Rabi model with a Kerr term: lowest level of a sector

A doublet (σz = ±1, σ₊ = σ₋† = |↑⟩⟨↓|) couples to an untruncated oscillator a. In units of a's quantum,
H = a†a + 1.5σz + 0.2a†²a² + 0.8(a + a†)(σ₊ + σ₋).
Enclose the lowest energy E among the states that H connects to |0,↑⟩ (no quanta).

Bounds are rounded outwards (lower ones down, upper ones up). Gaps, misses and percentage errors come from the printed numbers.

aσ₋ annihilates |0,↑⟩, and a†σ₋ and a†σ₊ alternately generate |0,↑⟩, |1,↓⟩, |2,↑⟩, |3,↓⟩, |4,↑⟩, …. In this chain d(n) = ⟨n|H|n⟩ and β(n) = ⟨n−1|H|n⟩², counting sites from 0.
|2j,↑⟩: d(2j) = 2j + 1.5 + 0.2(2j)(2j−1) = 0.8j² + 1.6j + 1.5, β(2j) = 0.64(2j).
|2j+1,↓⟩: d(2j+1) = (2j+1) − 1.5 + 0.2(2j+1)(2j) = 0.8j² + 2.4j − 0.5, β(2j+1) = 0.64(2j+1).
Thus d = 1.5, −0.5, 3.9, 2.7, 7.9, 7.5, 13.5, 13.9, … and β = 0, 0.64, 1.28, 1.92, 2.56, 3.2, 3.84, 4.48, ….

For any weight q > 0, a link can lower the energy by at most qψ(n)² + (β/q)ψ(n−1)², by a completed square. So H ≥ diag R, with R(n) = d(n) − q(n) − β(n+1)/q(n+1) and q(0) = 0. The weights q(2j) = 1.25(2j) and q(2j+1) = 0.25(2j+1) give
R(2j) = 0.8j² + 1.6j + 1.5 − 1.25(2j) − 2.56 = 0.8j² − 0.9j − 1.06,
R(2j+1) = 0.8j² + 2.4j − 0.5 − 0.25(2j+1) − 0.512 = 0.8j² + 1.9j − 1.262.
So R = −1.06, −1.262, −1.16, 1.438, 0.34, … and E ≥ R(1) = −1.262.

Now keep sites 0 to 4 exact. For the tail, q(2j) = 2(2j) and q(2j+1) = 2j+1 give
R(2j) = 0.8j² + 1.6j + 1.5 − 2(2j) − 0.64 = 0.8j² − 2.4j + 0.86,
R(2j+1) = 0.8j² + 2.4j − 0.5 − (2j+1) − 0.32 = 0.8j² + 0.4j − 1.82.
Beyond site 4, R(n) ≥ R(6) = 0.86 ≥ x = −1.044, so there the pivots of H − x, eliminated inwards by p(n) = d(n) − x − β(n+1)/p(n+1), are at least q(n). From q(5) = 5, rounding down:
p(4): 8.944 − 3.2/5 → 8.304
p(3): 3.744 − 2.56/8.304 → 3.435
p(2): 4.944 − 1.92/3.435 → 4.385
p(1): 0.544 − 1.28/4.385 → 0.252
p(0): 2.544 − 0.64/0.252 → 0.004
All are positive, so E ≥ −1.044. The state ψ = (16, −50, 13, −5, 1) has Σψ² = 2951 and Σdψ² = 384 − 1250 + 659.1 + 67.5 + 7.9 = −131.5, and the links subtract 2(800√0.64 + 650√1.28 + 65√1.92 + 5√2.56) ≥ 2946.9, so ⟨H⟩ ≤ (−131.5 − 2946.9)/2951 ≤ −1.043.

The coupling lowers the level by S = d(1) − E ≈ 0.543. Each row is a separate certificate, whose pivots keep more digits than the worked ones.
last site kept | lower (pivots) | upper (chain cut there) | gap/S | time
1 | −1.07 | −0.78 | 0.53 | 4 ms
2 | −1.049 | −1.014 | 0.064 | 4 ms
3 | −1.0437 | −1.0409 | 0.0052 | 4 ms
4 | −1.04355 | −1.04334 | 3.9e-4 | 4 ms
6 | −1.04346221 | −1.04346202 | 3.5e-7 | 4 ms
7 | −1.0434621079 | −1.0434621059 | 3.7e-9 | 4 ms

The bound −1.262 misses by 40% of S, of which 22% is ⟨R⟩ − R(1) and 78% the dropped squares. Uncertified, ⟨a†a⟩ ≈ 0.992 and ⟨σz⟩ ≈ −0.718.

Second-order perturbation theory about site 1 gives −0.5 − 0.64/2 − 1.28/4.4 ≈ −1.111, which is too low by 12% of S. Without the even links (rotating-wave approximation) the lowest level is in the pair |0,↑⟩, |1,↓⟩, at 0.5 − √(1² + 0.64) ≈ −0.7806, which is too high by 48% of S.

With the couplings scaled by λ, new round weights, and the miss and S taken from each row's upper bound:
λ | bound from the least R | E | its miss/S
0.25 | −0.5570 | [−0.5379, −0.5378] | 51%
0.5 | −0.7080 | [−0.6473, −0.6472] | 41%
1.5 | −1.980 | [−1.624, −1.623] | 32%
2 | −2.780 | [−2.359, −2.358] | 23%
3 | −4.708 | [−4.238, −4.237] | 13%